H₄³⁺ as a tall trigonal pyramid: a lower bound from the local energy of a combination of Slater functions

An electron moves around these fixed nuclei, with positions (x, y, z) in bohr:
  1: charge 1 at (0, 0, 3)
  2: charge 1 at (1.85, 0, −1)
  3: charge 1 at (−0.92, 1.6, −1)
  4: charge 1 at (−0.92, −1.6, −1)
E is the ground-state energy. In atomic units, without the constant repulsion between the nuclei, H = −∇²/2 + V, where V is the sum over the nuclei of −(charge)/(distance from the nucleus). Write Δ for ∇².
A variational calculation with many Gaussians gives E ≈ −1.5146 (computed). The task is to prove a lower bound without a basis set.

Terms that are alike share a coefficient, and are written as sums:
  Σ is over all the nuclei
  Σ_B is over nuclei 2, 3 and 4
  Σ_K is over the pairs (2, 3), (2, 4) and (3, 4), 3.2 apart
  Σ_L is over the pairs (1, 2), (1, 3) and (1, 4), 4.4 apart
  Σ_T is over the triple (2, 3, 4)
  Σ_U is over the triples (1, 2, 3), (1, 2, 4) and (1, 3, 4)
Inside a sum, a, b and d are the electron's distances from the first, second and third nucleus. So |∇a| = 1 and Δa = 2/a, and c = ∇a·∇b is the cosine of the angle between the directions to the two nuclei. Also r² = x² + y² + z².

For a positive function P, which may have cusps but no kink across a surface, the local energy of φ = P is
  W = Hφ/φ = V − ΔP/(2P).
For any state ψ, integration by parts gives ⟨ψ|H − W|ψ⟩ = ∫|∇ψ − ψ∇φ/φ|²/2 ≥ 0, so E ≥ inf W (Barta's inequality). If P is a linear combination of fixed functions, W ≥ a given bound is one linear constraint on the coefficients for each point, so the best bound comes from linear programs, and needs no integrals. Only a few constraints are active. Adding a multiple of f to P changes W at the rate ((V − W)f − Δf/2)/P. The sum of these rates, weighted by the active constraints' Lagrange multipliers, is the rate at which the best bound starts to change, so it gives the coefficient's sign. The exception is an f that outgrows P far away, as a negative coefficient would then make P negative. Limits are for ε → 0⁺. Where W diverges, the constraint is that its leading coefficient is not negative, and the rates are those of that coefficient. The rates use the printed coefficients. Multipliers and optimized values are only computed. The multipliers add up to 1, apart from those where W diverges, and negligible ones are left out. “Proved” means that P > 0 and W ≥ the bound were verified for all configurations by interval arithmetic on boxes, with 1/r as a coordinate far away, and with each pole bounded through its coefficient. Proved bounds are rounded down, and the gaps and their percentages come from the bounds and E as printed.

Far away, W tends to −k²/2 if P falls off as exp(−kr), so the bound can only approach E if k ≤ √(−2E) ≈ 1.74. Start with equal orbitals on all the nuclei, P = Σ(exp(−1.5a)). At a nucleus, W has a pole with coefficient 1.5/P minus the charge. For one nucleus of each kind:
  nucleus 1: P ≈ 1.004, coefficient 0.494
  nucleus 2: P ≈ 1.018, coefficient 0.473
No pole is negative, and E ≥ −2.21 is proved, which leaves a gap of 0.70 to the computed E. W is lowest at (0, 0, −0.6), 1.9 from nuclei 2, 3 and 4, which is constraint (1).

Each new term comes from a scan of simple ones, with exponents and constants sized from the variational calculation. Every candidate in turn is added, with all the coefficients roughly optimized, and is set aside if that fails or makes them very large. One of the rest is picked by how close its bound comes to the computed E, with a penalty for a long formula. The other candidates shown are sampled afterwards, favouring those that gain, but leaving out any that beat it or nearly tie. Pairs of the candidates shown are tried too, though some may be skipped. A pair is kept only if it looks clearly better than those tried that include the term picked and have no tiny coefficient. The search also tries dropping a term that it added earlier. These tries are reported only when they are adopted.

Round 1. About 80 candidates are tried for a term βf, including these:
  f = z² exp(−2√(2 + r²)), Δf = (2 + 4r²z²/(2 + r²) + 2r²z²/((2 + r²)√(2 + r²)) − 14z²/√(2 + r²)) exp(−2√(2 + r²)).
  f = z² exp(−2√(5 + r²)), Δf = (2 + 4r²z²/(5 + r²) + 2r²z²/((5 + r²)√(5 + r²)) − 14z²/√(5 + r²)) exp(−2√(5 + r²)).
  f = Σ_B(a exp(−4a)), Δf = Σ_B((2/a − 16 + 16a) exp(−4a)).
  f = Σ_U(exp(−0.5a − 0.5b − 0.5d)).
With all the coefficients optimized again:
  f | rate at (1) | best β | bound
  z² exp(−2√(2 + r²)) | 0.16 | no gain (meaning under about 1% of what is left to gain)
  z² exp(−2√(5 + r²)) | 0.0082 | no gain
  Σ_B(a exp(−4a)) | −0.061 | −1.9 | −2.12
  Σ_U(exp(−0.5a − 0.5b − 0.5d)) | 0.35 | 12 | −1.74
Keep Σ_U(exp(−0.5a − 0.5b − 0.5d)), so that P = Σ(exp(−1.5a)) + β Σ_U(exp(−0.5a − 0.5b − 0.5d)).
With β = 13, E ≥ −1.75 is proved, which leaves a gap of 0.24.
At the optimum, the active constraint is:
  (1) (1.1, 0, −1.8), 1.1 from nucleus 2: multiplier 1

Round 2. About 80 candidates are tried for a term γf, including these:
  f = Σ_K(exp(−0.75a − 0.75b)), Δf = Σ_K((−1.5/a − 1.5/b + 1.125 + 1.125c) exp(−0.75a − 0.75b)).
  f = Σ_L(b exp(−1.5a)), Δf = Σ_L((2/b − 3b/a + 2.25b − 3c) exp(−1.5a)). It outgrows P far away, so γ ≥ 0.
  f = Σ_T(exp(−0.5a − 0.5b − 0.5d)).
  f = Σ_U((a + b + d) exp(−0.5a − 0.5b − 0.5d)). It outgrows P far away, so γ ≥ 0.
  f = Σ_B(a² exp(−1.5a)), Δf = Σ_B((6 − 9a + 2.25a²) exp(−1.5a)). It outgrows P far away, so γ ≥ 0.
With all the coefficients optimized again:
  f | rate at (1) | best γ | bound
  Σ_K(exp(−0.75a − 0.75b)) | 0.074 | 2.4 | −1.595
  Σ_L(b exp(−1.5a)) | −0.0054 | no gain
  Σ_T(exp(−0.5a − 0.5b − 0.5d)) | 0.025 | 7.3 | −1.613
  Σ_U((a + b + d) exp(−0.5a − 0.5b − 0.5d)) | 0.041 | 0.56 | −1.726
  Σ_B(a² exp(−1.5a)) | 0.14 | 0.054 | −1.736
Keep Σ_K(exp(−0.75a − 0.75b)), so that P = Σ(exp(−1.5a)) + β Σ_U(exp(−0.5a − 0.5b − 0.5d)) + γ Σ_K(exp(−0.75a − 0.75b)).
With γ = 2.4 and β = 4, E ≥ −1.597 is proved, which leaves a gap of 0.082.
At the optimum, the active constraints are:
  (1) (2.42, 0, −0.05), 1.1 from nucleus 2: multiplier 0.66
  (2) (0, 0, −2.3), 2.3 from nuclei 2, 3 and 4: multiplier 0.34

Round 3. About 80 candidates are tried for a term δf, including these:
  f = z exp(−2√(2 + r²)), Δf = (4r²z/(2 + r²) + 2r²z/((2 + r²)√(2 + r²)) − 10z/√(2 + r²)) exp(−2√(2 + r²)).
  f = Σ_L(ab exp(−a − b)), Δf = Σ_L((2a/b + 2b/a − 4a − 4b + 2c + 2ab − 2ac − 2bc + 2abc) exp(−a − b)).
  f = z exp(−2√(5 + r²)), Δf = (4r²z/(5 + r²) + 2r²z/((5 + r²)√(5 + r²)) − 10z/√(5 + r²)) exp(−2√(5 + r²)).
  f = Σ_T(exp(−0.5a − 0.5b − 0.5d)).
  f = Σ_L(exp(−1.5a − 0.75b)), Δf = Σ_L((−3/a − 1.5/b + 2.8125 + 2.25c) exp(−1.5a − 0.75b)).
  f = Σ_K((a + b)² exp(−0.75a − 0.75b)), Δf = Σ_K((4(a + b)/a − 1.5(a + b)²/a + 4(a + b)/b − 1.5(a + b)²/b + 4(1 + c) − 6(1 + c)(a + b) + 1.125(1 + c)(a + b)²) exp(−0.75a − 0.75b)). It outgrows P far away, so δ ≥ 0.
  f = Σ_B(a exp(−1.5a)), Δf = Σ_B((2/a − 6 + 2.25a) exp(−1.5a)). It outgrows P far away, so δ ≥ 0.
With all the coefficients optimized again:
  f | rates at (1), (2) | weighted sum | best δ | bound
  z exp(−2√(2 + r²)) | 0.000025, −0.0050 | −0.0017 | −1.0 | −1.594
  Σ_L(ab exp(−a − b)) | 0.014, −0.0066 | 0.0070 | no gain
  z exp(−2√(5 + r²)) | −0.000030, −0.0039 | −0.0013 | −5.9 | −1.591
  Σ_T(exp(−0.5a − 0.5b − 0.5d)) | −0.0070, 0.029 | 0.0052 | 3.4 | −1.591
  Σ_L(exp(−1.5a − 0.75b)) | −0.0011, −0.00061 | −0.00093 | −1.7 | −1.594
  Σ_K((a + b)² exp(−0.75a − 0.75b)) | 0.63, 1.7 | 0.99 | 0.031 | −1.582
  Σ_B(a exp(−1.5a)) | 0.30, 0.044 | 0.21 | 0.23 | −1.563
Keep Σ_B(a exp(−1.5a)), so that P = Σ(exp(−1.5a)) + β Σ_U(exp(−0.5a − 0.5b − 0.5d)) + γ Σ_K(exp(−0.75a − 0.75b)) + δ Σ_B(a exp(−1.5a)).
With δ = 0.23, γ = 2.95 and β = 3, E ≥ −1.564 is proved, which leaves a gap of 0.049.
At the optimum, the active constraints are:
  (1) (1.86, 0, 0.02), 1.0 from nucleus 2: multiplier 0.55
  (2) (0, 0, −2.2), 2.2 from nuclei 2, 3 and 4: multiplier 0.44
  (3) (1.92, 0, −0.99), 0.071 from nucleus 2: multiplier 0.01

Round 4. So far k = 1.5. Try other values in P = Σ(exp(−ka)) + β Σ_U(exp(−ka/3 − kb/3 − kd/3)) + γ Σ_K(exp(−0.5ka − 0.5kb)) + δ Σ_B(a exp(−ka)), with k/3 rounded up to two digits, optimizing the coefficients for each:
  k = 1.2: −1.693
  k = 1.3: −1.597
  k = 1.5: −1.563
  k = 1.6: −1.609
  k = 1.7: −1.707
So k stays at 1.5.

Round 5. About 80 candidates are tried for a term ηf, including these:
  f = Σ_L(exp(−a − b)), Δf = Σ_L((−2/a − 2/b + 2 + 2c) exp(−a − b)).
  f = Σ_B(a² exp(−2a)), Δf = Σ_B((6 − 12a + 4a²) exp(−2a)).
  f = z exp(−1.5√(5 + r²))/(5 + r²), Δf = (−7.5z/((5 + r²)√(5 + r²)) − 10z/(5 + r²)² + 2.25r²z/(5 + r²)² + 7.5r²z/((5 + r²)²√(5 + r²)) + 8r²z/(5 + r²)³) exp(−1.5√(5 + r²)).
  f = Σ_T(exp(−0.5a − 0.5b − 0.5d)).
  f = Σ_L(exp(−0.75a − 0.75b)/(a + b)), Δf = Σ_L((−1.5/(a(a + b)) − 1.5/(b(a + b)) + 1.125(1 + c)/(a + b) − 2/(a(a + b)²) − 2/(b(a + b)²) + 3(1 + c)/(a + b)² + 4(1 + c)/(a + b)³) exp(−0.75a − 0.75b)).
  f = Σ_L(ab exp(−0.75a − 0.75b)), Δf = Σ_L((2a/b + 2b/a − 3a − 3b + 2c + 1.125ab − 1.5ac − 1.5bc + 1.125abc) exp(−0.75a − 0.75b)). It outgrows P far away, so η ≥ 0.
With all the coefficients optimized again:
  f | rates at (1), (2), (3) | weighted sum | best η | bound
  Σ_L(exp(−a − b)) | 0.010, −0.0029, −0.011 | 0.0041 | 1.9 | −1.559
  Σ_B(a² exp(−2a)) | 0.11, 0.036, −1.7 | 0.059 | 0.030 | −1.563
  z exp(−1.5√(5 + r²))/(5 + r²) | 0.000018, −0.0013, 0.0079 | −0.00048 | −2.4 | −1.562
  Σ_T(exp(−0.5a − 0.5b − 0.5d)) | −0.0055, 0.023, −0.16 | 0.0055 | 3.1 | −1.550
  Σ_L(exp(−0.75a − 0.75b)/(a + b)) | 0.0067, −0.0018, −0.011 | 0.0028 | 2.5 | −1.560
  Σ_L(ab exp(−0.75a − 0.75b)) | −0.056, 0.020, −2.1 | −0.043 | no gain
Keep Σ_T(exp(−0.5a − 0.5b − 0.5d)), so that P = Σ(exp(−1.5a)) + β Σ_U(exp(−0.5a − 0.5b − 0.5d)) + γ Σ_K(exp(−0.75a − 0.75b)) + δ Σ_B(a exp(−1.5a)) + η Σ_T(exp(−0.5a − 0.5b − 0.5d)).
With η = 3, δ = 0.27, γ = 1.04 and β = 3, E ≥ −1.551 is proved, which leaves a gap of 0.036.
At the optimum, the active constraints are:
  (1) (1.52, 0, −0.27), 0.80 from nucleus 2: multiplier 0.81
  (2) (0.6, 0, −2.1), 1.7 from nucleus 2: multiplier 0.19
  (3) (1.85 + ε, 0, −1), on nucleus 2: the coefficient of 1/ε in W, multiplier 0.072

Round 6. About 80 candidates are tried for a term ζf, including these:
  f = Σ_L(exp(−0.3a − 1.2b)), Δf = Σ_L((−0.6/a − 2.4/b + 0.09(17 + 8c)) exp(−0.3a − 1.2b)).
  f = r² exp(−1.5√(5 + r²)), Δf = (6 + 2.25r⁴/(5 + r²) + 1.5r⁴/((5 + r²)√(5 + r²)) − 10.5r²/√(5 + r²)) exp(−1.5√(5 + r²)). It outgrows P far away, so ζ ≥ 0.
  f = Σ_L(ab exp(−0.75a − 0.75b)). It outgrows P far away, so ζ ≥ 0.
  f = Σ_L(exp(−1.5b)/(5 + a)), Δf = Σ_L((−3/(b(5 + a)) + 2.25/(5 + a) − 2/(a(5 + a)²) + 3c/(5 + a)² + 2/(5 + a)³) exp(−1.5b)).
  f = z exp(−2√(5 + r²)).
  f = z exp(−1.5√(5 + r²))/(5 + r²).
  f = z exp(−2√(2 + r²)).
With all the coefficients optimized again:
  f | rates at (1), (2), (3) | weighted sum | best ζ | bound
  Σ_L(exp(−0.3a − 1.2b)) | 0.064, −0.034, 0.028 | 0.047 | 0.28 | −1.5415
  r² exp(−1.5√(5 + r²)) | −0.021, 0.028, −0.030 | −0.014 | no gain
  Σ_L(ab exp(−0.75a − 0.75b)) | −0.20, 0.0099, −0.17 | −0.17 | no gain
  Σ_L(exp(−1.5b)/(5 + a)) | 0.0089, −0.012, 0.034 | 0.0074 | 2.6 | −1.5407
  z exp(−2√(5 + r²)) | −0.00063, −0.0033, 0.0014 | −0.0010 | −2.5 | −1.5477
  z exp(−1.5√(5 + r²))/(5 + r²) | −0.00033, −0.0012, 0.00071 | −0.00044 | −3.8 | −1.5485
  z exp(−2√(2 + r²)) | −0.0020, −0.0042, 0.0042 | −0.0021 | −0.37 | −1.5493
Keep Σ_L(exp(−1.5b)/(5 + a)), so that P = Σ(exp(−1.5a)) + β Σ_U(exp(−0.5a − 0.5b − 0.5d)) + γ Σ_K(exp(−0.75a − 0.75b)) + δ Σ_B(a exp(−1.5a)) + η Σ_T(exp(−0.5a − 0.5b − 0.5d)) + ζ Σ_L(exp(−1.5b)/(5 + a)).
With ζ = 2.6, η = 4, δ = 0.32, γ = 1.8 and β = 3.7, E ≥ −1.542 is proved, which leaves a gap of 0.027.

In all, P = Σ(exp(−1.5a)) + 3.7 Σ_U(exp(−0.5a − 0.5b − 0.5d)) + 1.8 Σ_K(exp(−0.75a − 0.75b)) + 0.32 Σ_B(a exp(−1.5a)) + 4 Σ_T(exp(−0.5a − 0.5b − 0.5d)) + 2.6 Σ_L(exp(−1.5b)/(5 + a))
gives E ≥ −1.542. The gap is 1.8% of the binding energy, −E.